Freezing one spin at a time: a lower bound for a C₁₄H₁₄ dianion with one hexagon in the Hubbard model

The neutral parent is C₁₄H₁₄, with the SMILES [CH2]C([CH2])=CC=Cc1cccc(C=C)c1. Its 14 carbons, numbered in that order, have one π orbital each, and the 14 bonds are 1–2–3, 4–5–…–13, 2–4, 7–14 and 11–14. The Hamiltonian is H = −t Σ hᵢⱼ + U Σ nᵢ↑nᵢ↓, where hᵢⱼ = Σσ (c†ᵢσ cⱼσ + h.c.) hops along a bond. Here t = 1 and U = 1, so energies are in units of t.

We bound E₀, the lowest energy of this finite lattice model with 16 π electrons, from below using only 14×14 matrices.

Bounds are rounded outwards (lower ones down, upper ones up), unless marked “about”. Gaps and percentages come from the printed numbers.

The Hückel levels are ±2.235, ±1.912, ±1.587, ±1.257, ±0.899, ±0.665 and 0 (twice), so 16 free electrons close a shell below a gap of 0.665. Minimizing the one-body part and the interaction separately gives about −15.11. From above, the best determinant found gives −12.4120 and a matrix-product state of bond dimension 200 gives E₀ ≤ −12.6389, a correlation energy of 0.2269.

Every multiplet has a state with eight electrons of each spin. Write H = H↑ + H↓, where H↑ has the up spins' one-body terms and half of the interaction. The down electrons don't move in H↑ (a Falicov–Kimball model), so its minimum is found by freezing them on eight atoms, raising those by 0.5, and filling the lowest eight levels. H↓ has the same minimum. There are 3,003 patterns, in 2,211 symmetry classes, and all were bounded in interval arithmetic in 0.2 s. These are the lowest eight and the highest two. A bond is cut if just one of its ends holds a frozen electron.

frozen on | equivalent patterns | bonds cut | moving electrons there | energy ≥
{2, 5, 7, 9, 10, 11, 12, 13} | 1 | 10 | 3.64 | −6.6382
{2, 5, 7, 8, 9, 11, 12, 13} | 1 | 10 | 3.65 | −6.6362
{2, 5, 7, 9, 11, 12, 13, 14} | 1 | 10 | 3.65 | −6.6361
{2, 5, 7, 8, 9, 10, 11, 12} | 1 | 9 | 3.65 | −6.6255
{2, 5, 7, 8, 9, 10, 11, 13} | 1 | 10 | 3.66 | −6.6251
{2, 5, 7, 9, 10, 11, 12, 14} | 1 | 9 | 3.66 | −6.6250
{2, 5, 7, 9, 10, 11, 13, 14} | 1 | 10 | 3.67 | −6.6220
{2, 5, 7, 8, 9, 11, 12, 14} | 1 | 9 | 3.66 | −6.6219
{1, 2, 3, 4, 5, 6, 7, 8} | 1 | 2 | 4.73 | −6.1390
{1, 2, 3, 4, 5, 6, 7, 10} | 1 | 4 | 4.76 | −6.1353

With {2, 5, 7, 9, 10, 11, 12, 13} frozen, the filled levels are −1.938, −1.653, −1.239, −0.950, −0.613, −0.294, 0 and 0.048, and the next is 1.035. Before rounding, the filled levels add up to the table's first energy, so E₀ ≥ 2×(−6.6382) = −13.2764. That closes 74% of the distance from −15.11 to the upper bound and leaves 281% of the correlation energy.

Nothing yet makes the frozen and the moving electrons share one density, as the two spins do at Sᶻ = 0 in any multiplet. Adding Σ wᵢ(nᵢ↑ − nᵢ↓) to H↑ and subtracting it from H↓ leaves H unchanged, and keeps the halves mirror images. A moving electron now pays wᵢ and a frozen one −wᵢ. The table gives mean densities per spin and atom for the pattern above, each rounded on its own, and tuned values of w, with w₁ = 0.

equivalent atoms | frozen | moving | trial state | w
1, 3 | 0 | 0.83 | 0.76 | 0
2 | 1 | 0.42 | 0.54 | −0.13
4 | 0 | 0.72 | 0.63 | −0.07
5 | 1 | 0.40 | 0.53 | −0.13
6 | 0 | 0.71 | 0.64 | −0.07
7 | 1 | 0.43 | 0.51 | −0.13
8 | 0 | 0.63 | 0.54 | −0.11
9 | 1 | 0.44 | 0.51 | −0.13
10 | 1 | 0.53 | 0.54 | −0.11
11 | 1 | 0.45 | 0.51 | −0.13
12 | 1 | 0.51 | 0.50 | −0.13
13 | 1 | 0.47 | 0.50 | −0.12
14 | 0 | 0.64 | 0.54 | −0.11

lowest patterns now | bonds cut | filled levels' sum ≥ | Σw over the pattern | energy ≥
{1, 3, 4, 5, 7, 9, 11, 13} | 13 | −7.0704 | −0.71 | −6.3604
{1, 2, 4, 5, 7, 9, 11, 13} | 11 | −7.2004 | −0.84 | −6.3604
{1, 2, 5, 7, 8, 10, 12, 14} | 11 | −7.2098 | −0.85 | −6.3598
{1, 3, 4, 6, 7, 9, 11, 13} | 13 | −7.0090 | −0.65 | −6.3590
{1, 2, 5, 6, 8, 10, 12, 14} | 12 | −7.1478 | −0.79 | −6.3578
{1, 2, 4, 6, 7, 9, 11, 13} | 11 | −7.1369 | −0.78 | −6.3569

So E₀ ≥ 2×(−6.3604) = −12.7208, and the gap shrinks by 87%, to 36% of the correlation energy. For other U and electron numbers N the same steps give:

U | N | a lowest pattern at w = 0 | bonds cut | E₀ ≥ | with tuned w | E₀ ≤ (determinant)
−4 | 16 | {1, 3, 4, 6, 8, 10, 12, 14} | 14 | −41.269 | −40.711 | −38.498
0.5 | 16 | {2, 5, 7, 9, 10, 11, 12, 13} | 10 | −15.144 | −14.847 | −14.756
2 | 16 | {2, 5, 7, 9, 10, 11, 12, 13} | 10 | −9.814 | −8.954 | −7.741
4 | 16 | {2, 5, 7, 8, 9, 10, 11, 12} | 9 | −3.742 | −2.813 | −0.139
8 | 16 | {2, 6, 7, 8, 10, 11, 12, 14} | 7 | 6.329 | 7.197 | 10.503
16 | 16 | {2, 6, 7, 8, 10, 11, 12, 14} | 7 | 23.639 | 24.354 | 27.604
1 | 14 | {1, 3, 5, 7, 9, 11, 13} | 13 | −14.341 | −14.341 | −13.858
1 | 18 | {2, 5, 6, 7, 8, 9, 10, 11, 14} | 5 | −10.746 | −10.202 | −9.864